A parabolic quantum dot with Dresselhaus coupling in a magnetic field

An electron in the continuum plane has H = ½π² + 2r² + 0.75(σ_xπ_x − σ_yπ_y) + σ_z, with π = p + 1.5(−y, x) for a field B = 3, Pauli matrices σ and ħ = m = e = 1. Enclose E, the second level with J = L_z − σ_z/2 = −5/2.

Bounds, including intermediate ones, are rounded outwards (lower ones down, upper ones up). Relative gaps and percentages come from the printed numbers.

The Fock–Darwin frequencies are Ω = √(4 + 2.25) = 2.5 and Ω ± B/2 = 4 and 1. With n₊ and n₋ circular quanta, L_z = n₊ − n₋ and the energy is 2.5 + 4n₊ + n₋ + σ_z. The coupling raises n₊ while turning ↓ to ↑, with the squared element (0.75·4)²(n₊ + 1)/2.5 = 3.6(n₊ + 1), and raises n₋ while turning ↑ to ↓, with 0.225(n₋ + 1). The sector is a chain with energies aᵢ and bonds bᵢ from i to i + 1:
i | n₊, n₋, spin | aᵢ | bᵢ²
0 | 0, 2, ↑ | 5.5 | 0.675
1 | 0, 3, ↓ | 4.5 | 3.6
2 | 1, 3, ↑ | 10.5 | 0.9
3 | 1, 4, ↓ | 9.5 | 7.2
4 | 2, 4, ↑ | 15.5 | 1.125
5 | 2, 5, ↓ | 14.5 | 10.8
6 | 3, 5, ↑ | 20.5 | 1.35
7 | 3, 6, ↓ | 19.5 | 14.4

Cutting the chain gives upper bounds. For lower bounds, Cauchy–Schwarz trades each bond b of the tail for shifts −w and −b²/w of its two sites. If the tail then stays above ε, there are at most as many levels below ε as negative pivots dᵢ = aᵢ − ε − bᵢ²/dᵢ₊₁.

Keep 3 sites, with w alternating between 0.31 and 0.77 from b₂ on. Site 3 becomes 9.5 − 0.77 − 0.9/0.31 ≥ 5.8267, and site 4 becomes 15.5 − 0.31 − 7.2/0.77 ≥ 5.8393. Every two sites these rise by 4.3 and 0.32. At ε = 5.8156:
  d₂ = 4.6844 − 0.31 ≈ 4.3744
  d₁ = −1.3156 − 3.6/4.3744 ≈ −2.13857
  d₀ = −0.3156 + 0.675/2.13857 ≈ 0.000031
With one negative pivot, E ≥ 5.8156. The plain cut at ε = 5.8227 has
  d₂ = 4.6773
  d₁ = −1.3227 − 3.6/4.6773 ≈ −2.09237
  d₀ = −0.3227 + 0.675/2.09237 ≈ −0.00010
With two negative pivots, E ≤ 5.8227.

Keep 6 sites, with w alternating between 0.75 and 0.11 from b₅ on. Site 6 becomes 20.5 − 0.11 − 10.8/0.75 ≥ 5.9900000, and site 7 becomes 19.5 − 0.75 − 1.35/0.11 ≥ 6.4772727. Every two sites these rise by 0.20 and 3.0. At ε = 5.8156931:
  d₅ = 8.6843069 − 0.75 ≈ 7.934307
  d₄ = 9.6843069 − 1.125/7.934307 ≈ 9.54251758
  d₃ = 3.6843069 − 7.2/9.54251758 ≈ 2.929789034
  d₂ = 4.6843069 − 0.9/2.929789034 ≈ 4.377117546
  d₁ = −1.3156931 − 3.6/4.377117546 ≈ −2.138152164
  d₀ = −0.3156931 + 0.675/2.138152164 ≈ 0.000000054
With one negative pivot, E ≥ 5.8156931. The plain cut at ε = 5.8156956 has
  d₅ = 8.6843044
  d₄ = 9.6843044 − 1.125/8.6843044 ≈ 9.55476035
  d₃ = 3.6843044 − 7.2/9.55476035 ≈ 2.930753318
  d₂ = 4.6843044 − 0.9/2.930753318 ≈ 4.377216118
  d₁ = −1.3156956 − 3.6/4.377216118 ≈ −2.138136143
  d₀ = −0.3156956 + 0.675/2.138136143 ≈ −0.000000081
With two negative pivots, E ≤ 5.8156956.

In exact arithmetic, with gaps relative to the oscillator energy 2.5:
sites | first w | lower | upper | relative gap | seconds
2 | 0.83 | 5.81 | 5.97 | 0.064 | 0.04
3 | 0.31 | 5.8156 | 5.8227 | 0.0028 | 0.04
4 | 0.76 | 5.8156 | 5.8172 | 6.4e-4 | 0.04
5 | 0.15 | 5.815691 | 5.815721 | 1.2e-5 | 0.04
6 | 0.75 | 5.8156931 | 5.8156956 | 1.0e-6 | 0.03
8 | 0.74 | 5.81569317792 | 5.81569317893 | 4.0e-10 | 0.04

The eigenstate's weights on sites 0 to 5 are about 0.8485, 0.1252, 0.0235, 0.0025, 2.0e-4 and 3.5e-6 (uncertified). The unrounded weights of all sites give ⟨σ_z⟩ ≈ 0.745. Second-order perturbation theory from site 0 gives 5.5 + 0.675/1 ≈ 6.175, which is above the best upper bound by 14% of 2.5.

The lowest level at six values of J:
J | without the coupling | lower | upper
3/2 | 5.5 | 4.46946 | 4.46947
1/2 | 1.5 | 0.94679 | 0.94680
−1/2 | 2.5 | 1.81989 | 1.81990
−3/2 | 3.5 | 2.70838 | 2.70839
−5/2 | 4.5 | 3.60772 | 3.60773
−7/2 | 5.5 | 4.51522 | 4.51523
Of these, J = 1/2 is the lowest. Any other J has n₊ ≥ 2 or n₋ ≥ 4, so its quanta carry at least 4. Completing squares with a share 0.45 of that energy absorbs the coupling, and leaves at least 2.5 + 0.55·4 + min(−1 − 0.9/0.45, 1 − 0.225/0.45) ≥ 1.700, so J = 1/2 is the ground state.